Order of two Bloch levels at Γ in an orthorhombic lattice with space group Pcc2

A particle in the infinite continuum has H = −∇² + V, with

V = 0.8 C₁ − 0.8 C₂ − C₃ + 0.5 C₄
C₁ = cos x
C₂ = cos x cos y
C₃ = sin x sin y sin z
C₄ = sin 2z

The coordinates are the phases bᵢ·r of the cell's reciprocal basis, so ∇² = ∂x² + 1.5∂y² + 2∂z², with energies in units of ħ²b₁²/2m. Reciprocal vectors G = (h, j, l) have integer entries, and |G|² = h² + 1.5j² + 2l².

At Bloch vector k = (0, 0, 0), sector A is even under (x, y, z) → (x, −y, z + π), and odd under (−x, y, z + π). Sector B is even under (−x, −y, z) and (−x, y, z + π). Bound their lowest levels, E_A and E_B, and Δ = E_B − E_A.

Bounds are rounded outwards (lower ones down, upper ones up). Percentages, and bounds on Δ for this V, come from the printed numbers.

Term by term V ≥ −(0.8×1 + 0.8×1 + 1×1 + 0.5×1) = −3.1, and subdividing the cell proves V ≥ v = −2.11.

Sector A has symmetrized waves of kinetic energy 1, 2.5, 3.5, …, of which twelve are needed.

function | kinetic energy t | mean square
f₁ = sin x | 1 | 1/2
f₂ = sin x cos y | 2.5 | 1/4
f₃ = sin y sin z | 3.5 | 1/4
f₄ = sin 2x | 4 | 1/2
f₅ = cos x sin y sin z | 4.5 | 1/8
f₆ = sin 2x cos y | 5.5 | 1/4
f₇ = cos 2x sin y sin z | 7.5 | 1/8
f₈ = sin 3x | 9 | 1/2
f₉ = sin x sin 2z | 9 | 1/4
f₁₀ = sin 3x cos y | 10.5 | 1/4
f₁₁ = sin 2x sin 2z | 12 | 1/4
f₁₂ = cos 3x sin y sin z | 12.5 | 1/8

C₁f₁ = (1/2) f₄
C₂f₁ = (1/2) f₆
C₃f₁ = (1/2) f₃ − (1/2) f₇
C₄f₁ = f₉
Vf₁ = −0.5 f₃ + 0.4 f₄ − 0.4 f₆ + 0.5 f₇ + 0.5 f₉
C₁f₄ = (1/2) f₁ + (1/2) f₈
C₂f₄ = (1/2) f₂ + (1/2) f₁₀
C₃f₄ = (1/2) f₅ − (1/2) f₁₂
C₄f₄ = f₁₁
Vf₄ = 0.4 f₁ − 0.4 f₂ − 0.5 f₅ + 0.4 f₈ − 0.4 f₁₀ + 0.5 f₁₁ + 0.5 f₁₂

So f₁ has energy θ = 1, and squared couplings (after normalization) w₃ = 0.5²/2 = 0.125, w₄ = 0.4² = 0.16, w₆ = 0.4²/2 = 0.08, w₇ = 0.5²/4 = 0.0625 and w₉ = 0.5²/2 = 0.125. Orthogonal to f₁ and f₄, H ≥ t + v ≥ 2.5 − 2.11 = 0.39. So E = 0.364 is a lower bound if the Schur complement of H − E on f₁ and f₄ is nonnegative. Each other function lowers that by at most the product of its couplings over t + v − E, which leaves 1/2 × [[a, b], [b, c]], with
a = 0.636 − 0.125/1.026 − 0.08/3.026 − 0.0625/5.026 − 0.125/6.526 ≥ 0.4561
c = 3.636 − 0.08/0.026 − 0.0625/2.026 − 0.16/6.526 − 0.08/8.026 − 0.125/9.526 − 0.0625/10.026 ≥ 0.4743
b = 0.4
As a > 0 and ac ≥ b², E_A ≥ 0.364. From above, f₁ + u f₄ has energy (1 + 0.8 u + 4 u²)/(1 + u²), and u = −0.13 gives E_A ≤ 0.948.

Sector B starts at t = 0, 1, 1.5, …, of which ten are needed.

function | t | mean square
g₁ = 1 | 0 | 1
g₂ = cos x | 1 | 1/2
g₃ = cos y | 1.5 | 1/2
g₄ = cos x cos y | 2.5 | 1/4
g₅ = cos 2x | 4 | 1/2
g₆ = sin x sin y sin z | 4.5 | 1/8
g₇ = cos 2x cos y | 5.5 | 1/4
g₈ = sin 2x sin y sin z | 7.5 | 1/8
g₉ = sin 2z | 8 | 1/2
g₁₀ = cos x sin 2z | 9 | 1/4

C₁g₁ = g₂
C₂g₁ = g₄
C₃g₁ = g₆
C₄g₁ = g₉
Vg₁ = 0.8 g₂ − 0.8 g₄ − g₆ + 0.5 g₉
C₁g₂ = (1/2) g₁ + (1/2) g₅
C₂g₂ = (1/2) g₃ + (1/2) g₇
C₃g₂ = (1/2) g₈
C₄g₂ = g₁₀
Vg₂ = 0.4 g₁ − 0.4 g₃ + 0.4 g₅ − 0.4 g₇ − 0.5 g₈ + 0.5 g₁₀

Here θ = 0, and w₂ = 0.8²/2 = 0.32, w₄ = 0.8²/4 = 0.16, w₆ = 1²/8 = 0.125 and w₉ = 0.5²/2 = 0.125. Keeping g₁ and g₂, with E = −0.76 below 1.5 − 2.11:
a = 0.76 − 0.16/1.15 − 0.125/3.15 − 0.125/6.65 ≥ 0.562
c = 0.88 − 0.08/0.15 − 0.08/2.65 − 0.04/4.15 − 0.03125/6.15 − 0.0625/7.65 ≥ 0.293
b = 0.4
As a > 0 and ac ≥ b², E_B ≥ −0.76. From above, g₁ + u g₂ has energy (0.8 u + 0.5 u²)/(1 + 0.5 u²), and u = −0.64 gives E_B ≤ −0.25.

So far −1.708 ≤ Δ ≤ −0.614, which already puts B lower. Now let P project on a sector's n functions of least kinetic energy, listed above or not. Ritz's upper bound ignores the rest. Schur's lower bound keeps the couplings to them, but lowers V to −2.11 among them. Aronszajn's lowers W = V + 2.11 ≥ 0 to WP(PWP)⁻¹PW, and also bounds the second level, which Temple's inequality needs.

sector | n | Ritz (upper) | Schur | Aronszajn | Temple | (upper − best lower)/splitting | time
A | 1 | 1.00 | 0.38 | 0.38 | no bound | 50% | 4 ms
A | 4 | 0.96 | 0.73 | 0.76 | 0.52 | 16% | 4 ms
A | 9 | 0.878 | 0.842 | 0.843 | 0.744 | 2.8% | 5 ms
A | 22 | 0.8528 | 0.8515 | 0.8516 | 0.8448 | 0.097% | 6 ms
A | 49 | 0.85192 | 0.85176 | 0.85176 | 0.85018 | 0.013% | 15 ms
A | 118 | 0.85178165 | 0.85178148 | 0.85178148 | 0.85177800 | 1.4×10⁻⁵% | 37 ms
B | 1 | 0.00 | −1.38 | −1.23 | no bound | 99% | 4 ms
B | 3 | −0.27 | −0.56 | −0.50 | −0.85 | 19% | 4 ms
B | 7 | −0.363 | −0.396 | −0.395 | −0.510 | 2.6% | 4 ms
B | 19 | −0.3868 | −0.3886 | −0.3885 | −0.3986 | 0.14% | 6 ms
B | 43 | −0.388259 | −0.388314 | −0.388313 | −0.389056 | 0.0044% | 10 ms
B | 95 | −0.3883047 | −0.3883088 | −0.3883088 | −0.3884002 | 0.00033% | 26 ms

Hence −1.24009045 ≤ Δ ≤ −1.24008618, and B is lower. Among all the levels at this k (uncertified), E_A is band 2 and E_B is band 1.

First-order perturbation theory gives Δ = −1. Second order gives 1 − 0.125/2.5 − 0.16/3 − 0.08/4.5 − 0.0625/6.5 − 0.125/8 ≈ 0.8536 for A, which is provably too high, by about 0.15% of |Δ|. For B it gives 0 − 0.32/1 − 0.16/2.5 − 0.125/4.5 − 0.125/8 ≈ −0.4274, which is provably too low, by about 3.2% of |Δ|.

By Hellmann–Feynman, ⟨C⟩ is a level's slope in that term's amplitude. Every term has mean 0 in f₁ and g₁. The means in the converged states are uncertified, and the last column is proved.

term | mean in state A | in state B | Δ without the term
C₁ | −0.14 | −0.58 | [−1.02, −1.01]
C₂ | 0.05 | 0.22 | [−1.18, −1.17]
C₃ | 0.12 | 0.04 | [−1.28, −1.27]
C₄ | −0.06 | −0.06 | [−1.25, −1.24]